Order of two Bloch levels at k = (1/2, 1/2, 0) in a base-centred orthorhombic lattice with space group Ccc2

A particle in the infinite continuum has H = −∇² + V, with

V = −C₁ − 1.5 C₂ − 2.5 C₃
C₁ = sin 2z
C₂ = sin x sin y sin z
C₃ = cos x cos y cos 2z

The coordinates are the phases bᵢ·r of the conventional cell's reciprocal basis, so ∇² = ∂x² + 1.5∂y² + 0.5∂z², with energies in units of ħ²b₁²/2m. Reciprocal vectors G = (h, j, l) have integer entries with h + j even, and |G|² = h² + 1.5j² + 0.5l².

At Bloch vector k = (1/2, 1/2, 0), sector A is even under (x, y, z) → (−x, −y, z). Sector B is odd under (−x, −y, z). Bound their lowest levels, E_A and E_B, and Δ = E_B − E_A.

Bounds are rounded outwards (lower ones down, upper ones up), and each term in a sum's upper bound is rounded up. Percentages, and bounds on Δ for this V, come from the printed numbers.

Term by term V ≥ −(1×1 + 1.5×1 + 2.5×1) = −5, and subdividing the cell proves V ≥ v = −2.7.

Sector A has symmetrized waves of kinetic energy 0.625, 1.125, 1.125, …, of which ten are needed.

function | kinetic energy t | mean square
f₁ = cos(x/2 + y/2) | 0.625 | 1/2
f₂ = cos(x/2 + y/2) sin z | 1.125 | 1/4
f₃ = cos(x/2 + y/2) cos 2z | 2.625 | 1/4
f₄ = cos(x/2 + y/2) sin 2z | 2.625 | 1/4
f₅ = cos(3x/2 − y/2) sin z | 3.125 | 1/4
f₆ = cos(x/2 − 3y/2) sin z | 4.125 | 1/4
f₇ = cos(3x/2 − y/2) cos 2z | 4.625 | 1/4
f₈ = cos(x/2 − 3y/2) cos 2z | 5.625 | 1/4
f₉ = cos(3x/2 + 3y/2) sin z | 6.125 | 1/4
f₁₀ = cos(3x/2 + 3y/2) cos 2z | 7.625 | 1/4

C₁f₁ = f₄
C₂f₁ = −(1/4) f₂ + (1/4) f₅ + (1/4) f₆ − (1/4) f₉
C₃f₁ = (1/4) f₃ + (1/4) f₇ + (1/4) f₈ + (1/4) f₁₀
Vf₁ = 0.375 f₂ − 0.625 f₃ − f₄ − 0.375 f₅ − 0.375 f₆ − 0.625 f₇ − 0.625 f₈ + 0.375 f₉ − 0.625 f₁₀

So f₁ has energy θ = 0.625, and squared couplings (after normalization) w₂ = 0.375²/2 = 0.0703125, w₃ = 0.625²/2 = 0.1953125, w₄ = 1²/2 = 0.5, w₅ = 0.375²/2 = 0.0703125, w₆ = 0.375²/2 = 0.0703125, w₇ = 0.625²/2 = 0.1953125, w₈ = 0.625²/2 = 0.1953125, w₉ = 0.375²/2 = 0.0703125 and w₁₀ = 0.625²/2 = 0.1953125. W = V − v is nonnegative with mean 2.7 in f₁, so Cauchy–Schwarz gives W ≥ |Wf₁⟩⟨Wf₁|/⟨f₁, Wf₁⟩ (Aronszajn). This rank-one term lifts the lowest level of −∇² + v from −2.075 to at least E, for any E between that and the next level, −1.575, at which Σ w/(t + v − E) ≤ 2.7²/(E + 2.075) − 2.7. At E = −1.59 the left side is 0.0703125/0.015 + 0.6953125/1.515 + 0.0703125/2.015 + 0.0703125/3.015 + 0.1953125/3.515 + 0.1953125/4.515 + 0.0703125/5.015 + 0.1953125/6.515 ≤ 4.688 + 0.459 + 0.035 + 0.024 + 0.056 + 0.044 + 0.015 + 0.030 = 5.351 and the right is at least 12.33, so E_A ≥ −1.59. V averages 0 in f₄, so f₁ + u f₄ has energy (0.625 − u + 1.3125 u²)/(1 + 0.5 u²), and u = 0.45 gives E_A ≤ 0.41.

Sector B starts at t = 0.625, 1.125, 1.125, …, of which ten are needed.

function | t | mean square
g₁ = sin(x/2 + y/2) | 0.625 | 1/2
g₂ = sin(x/2 + y/2) sin z | 1.125 | 1/4
g₃ = sin(x/2 + y/2) sin 2z | 2.625 | 1/4
g₄ = sin(x/2 + y/2) cos 2z | 2.625 | 1/4
g₅ = sin(3x/2 − y/2) sin z | 3.125 | 1/4
g₆ = sin(x/2 − 3y/2) sin z | 4.125 | 1/4
g₇ = sin(3x/2 − y/2) cos 2z | 4.625 | 1/4
g₈ = sin(x/2 − 3y/2) cos 2z | 5.625 | 1/4
g₉ = sin(3x/2 + 3y/2) sin z | 6.125 | 1/4
g₁₀ = sin(3x/2 + 3y/2) cos 2z | 7.625 | 1/4

C₁g₁ = g₃
C₂g₁ = (1/4) g₂ + (1/4) g₅ − (1/4) g₆ − (1/4) g₉
C₃g₁ = −(1/4) g₄ + (1/4) g₇ − (1/4) g₈ + (1/4) g₁₀
Vg₁ = −0.375 g₂ − g₃ + 0.625 g₄ − 0.375 g₅ + 0.375 g₆ − 0.625 g₇ + 0.625 g₈ + 0.375 g₉ − 0.625 g₁₀

Here θ = 0.625, and w₂ = 0.375²/2 = 0.0703125, w₃ = 1²/2 = 0.5, w₄ = 0.625²/2 = 0.1953125, w₅ = 0.375²/2 = 0.0703125, w₆ = 0.375²/2 = 0.0703125, w₇ = 0.625²/2 = 0.1953125, w₈ = 0.625²/2 = 0.1953125, w₉ = 0.375²/2 = 0.0703125 and w₁₀ = 0.625²/2 = 0.1953125. Now W has mean 2.7, and E = −1.59 lies between −2.075 and −1.575. The sum is 0.0703125/0.015 + 0.6953125/1.515 + 0.0703125/2.015 + 0.0703125/3.015 + 0.1953125/3.515 + 0.1953125/4.515 + 0.0703125/5.015 + 0.1953125/6.515 ≤ 4.688 + 0.459 + 0.035 + 0.024 + 0.056 + 0.044 + 0.015 + 0.030 = 5.351, against 2.7²/0.485 − 2.7 ≥ 12.33, so E_B ≥ −1.59. V averages 0 in g₃, so g₁ + u g₃ has energy (0.625 − u + 1.3125 u²)/(1 + 0.5 u²), and u = 0.45 gives E_B ≤ 0.41.

So far −2 ≤ Δ ≤ 2, which leaves the order open. Now let P project on a sector's n functions of least kinetic energy, listed above or not. Ritz's upper bound ignores the rest. Schur's lower bound keeps the couplings to them, but lowers V to −2.7 among them. Aronszajn's lowers W = V + 2.7 ≥ 0 to WP(PWP)⁻¹PW, and also bounds the second level, which Temple's inequality needs.

sector | n | Ritz (upper) | Schur | Aronszajn | Temple | (upper − best lower)/splitting | time
A | 1 | 0.63 | −1.62 | −1.59 | no bound | 4140% | 5 ms
A | 3 | 0.43 | −0.77 | −0.54 | no bound | 1809% | 4 ms
A | 8 | 0.20 | −0.13 | −0.08 | −16.68 | 522% | 6 ms
A | 18 | 0.083 | 0.018 | 0.023 | −1.142 | 112% | 7 ms
A | 41 | 0.0456 | 0.0377 | 0.0382 | −0.1694 | 14% | 10 ms
A | 93 | 0.03973 | 0.03954 | 0.03955 | 0.03058 | 0.34% | 29 ms
A | 213 | 0.03956993 | 0.03956931 | 0.03956932 | 0.03951132 | 0.0011% | 0.1 s
B | 1 | 0.63 | −1.62 | −1.59 | no bound | 4140% | 4 ms
B | 3 | 0.34 | −0.78 | −0.56 | no bound | 1678% | 5 ms
B | 8 | 0.13 | −0.12 | −0.10 | −7.79 | 429% | 7 ms
B | 18 | 0.06 | −0.06 | −0.05 | −1.51 | 205% | 6 ms
B | 41 | −0.0096 | −0.0153 | −0.0150 | −0.1434 | 10% | 13 ms
B | 93 | −0.01384 | −0.01410 | −0.01409 | −0.02402 | 0.47% | 28 ms
B | 213 | −0.0140583 | −0.0140595 | −0.0140595 | −0.0141387 | 0.0022% | 0.1 s

Hence −0.05362943 ≤ Δ ≤ −0.05362762, and B is lower. Among all the levels at this k (uncertified), E_A is band 2 and E_B is band 1.

First-order perturbation theory gives Δ = 0, missing the splitting. Second order gives 0.625 − 0.0703125/0.5 − 0.6953125/2 − 0.0703125/2.5 − 0.0703125/3.5 − 0.1953125/4 − 0.1953125/5 − 0.0703125/5.5 − 0.1953125/7 ≈ −0.0401 for A, which is provably too low, by about 149% of |Δ|. For B it gives 0.625 − 0.0703125/0.5 − 0.6953125/2 − 0.0703125/2.5 − 0.0703125/3.5 − 0.1953125/4 − 0.1953125/5 − 0.0703125/5.5 − 0.1953125/7 ≈ −0.0401, which is provably too low, by about 49% of |Δ|.

With λV in place of V, second order predicts Δ ≈ 0 at every λ.

λ | certified Δ
−1 | [0.0536, 0.0537]
0.25 | [−0.00231, −0.00230]
0.5 | [−0.0149, −0.0148]
1 | [−0.0537, −0.0536]
2 | [−0.119, −0.118]
4 | [−0.261, −0.260]